Three different atoms in a one-dimensional trap

Atoms A, B and C of masses 1, 4 and 2 move on a continuous line, each in a harmonic trap with ħ = ω = 1. Pairs repel by gδ(x − x′), with g(AB) = 0.5, g(AC) = 0.5 and g(BC) = 1. E is the third level of even parity of the internal motion, without the centre of mass's ½.

Bounds are rounded outwards (lower ones down, upper ones up). Gaps come from the printed numbers.

In mass-scaled coordinates this is a plane oscillator, where a pair of reduced mass μ makes a δ line of strength γ = g√μ: 0.5√(4/5) = 0.44721 for AB, 0.5√(2/3) = 0.40825 for AC and 1√(4/3) = 1.1547 for BC. Each ordering fills a wedge of angle φ, with cos²φ = (4/5) × (2/3)/1² = 8/15 (43.089°) for BAC, cos²φ = (4/5) × (4/3)/4² = 1/15 (75.037°) for ABC and cos²φ = (2/3) × (4/3)/2² = 2/9 (61.874°) for ACB. Free levels are 1, 3, 3, 3, 5, 5, 5, 5, …, and hard cores on all three pairs give 1 + 180°/43.089° in BAC, so 3 ≤ E ≤ 5.178.

In the free states with (2, 0), (1, 1) and (0, 2) quanta along and across AB, √π V = 0.44721 × [[1, 0, 0], [0, 0, 0], [0, 0, 1/2]] + 0.40825 × [[59/150, 0.2117, 28/75], [0.2117, 56/75, 0.1411], [28/75, 0.1411, 9/25]] + 1.1547 × [[11/25, 0.1411, 7/75], [0.1411, 14/75, −0.3175], [7/75, −0.3175, 131/150]] ≈ [[1.116, 0.249, 0.260], [0.249, 0.520, −0.309], [0.260, −0.309, 1.379]], with eigenvalues 0.294, 1.160 and 1.561, so first order estimates 3 + 1.160/√π = 3.654.

Weinstein weakens each line by letting it act on only n Hermite modes. With G their free resolvent, each negative eigenvalue of 1/γ + G(ε) is a level lifted above ε. Take ε = 3.15 and the mode exp(−x²/2), which leaves 2.65 for the motion across. On one line G = Γ(−1.075)/2Γ(−0.575) = −1.7944. Between lines √π G = Σⱼ C(2j, j) 4⁻ʲ cos²ʲφ/(2j + 1 − ε):
AB and AC: −1/2.15 − (4/15)/0.15 + (8/75)/1.85 + (32/675)/3.85 + (224/10125)/5.85 + …, so the whole series gives G = −1.2225
AB and BC: −1/2.15 − (1/30)/0.15 + (1/600)/1.85 + (1/10800)/3.85 + 5.40×10⁻⁶/5.85 + …, so G = −0.3873
AC and BC: −1/2.15 − (1/9)/0.15 + (1/54)/1.85 + (5/1458)/3.85 + 0.000667/5.85 + …, so G = −0.6741.
On AB, AC and BC, 1/γ + G = [[2.2361 − 1.7944, −1.2225, −0.3873], [−1.2225, 2.4495 − 1.7944, −0.6741], [−0.3873, −0.6741, 0.8660 − 1.7944]], with eigenvalues −1.56, −0.065 and 1.80. Of four free levels under 3.15, two can stay, so E ≥ 3.15. At 3.2, [[0.922, −0.965, −0.350], [−0.965, 1.136, −0.563], [−0.350, −0.563, −0.448]] lifts one of four, too few.

Rayleigh–Ritz with polynomials in each wedge's polar coordinates gives upper bounds. Gaps are relative to the shift from 3, about 0.515.
n | trial functions | lower | upper | gap | time
1 | 7 | 3.15 | 4.45 | 252% | 0.12 s
2 | 19 | 3.513 | 3.530 | 3.3% | 0.14 s
4 | 61 | 3.514535 | 3.514584 | 0.0095% | 0.18 s
8 | 127 | 3.5145723 | 3.5145786 | 0.0012% | 0.26 s
16 | 271 | 3.5145770 | 3.5145786 | 0.00031% | 0.52 s
32 | 433 | 3.51457805 | 3.51457851 | 8.9×10⁻⁵% | 1.4 s
So 3.51457805 ≤ E ≤ 3.51457851. Eight modes give 3.388 without AB (whose trial ⟨V⟩ is 0.113), 3.469 without AC (whose trial ⟨V⟩ is 0.036) and 3.167 without BC (whose trial ⟨V⟩ is 0.231).

The same methods enclose the other low levels of this symmetry.
level | free | bounds (lower at n = 8) | all cores hard
lowest | 1 | [1.81712, 1.81762] | 1 + 180°/75.037° ≈ 3.399 in ABC
second | 3 | [3.138027, 3.138029] | 1 + 180°/61.874° ≈ 3.909 in ACB
fourth | 3 | [3.67904, 3.67996] | 3 + 180°/75.037° ≈ 5.399 in ABC
fifth | 5 | [5.109631, 5.109633] | 1 + 360°/75.037° ≈ 5.798 in ABC
sixth | 5 | [5.159495, 5.159498] | 3 + 180°/61.874° ≈ 5.909 in ACB

Scaling all couplings:
g(AB), g(AC), g(BC) | lower at n = 16 | upper
0.05, 0.05, 0.1 | 3.0641617 | 3.0641619
0.25, 0.25, 0.5 | 3.2926701 | 3.2926726
1, 1, 2 | 3.8069228 | 3.8069261
5, 5, 10 | 4.569717 | 4.569739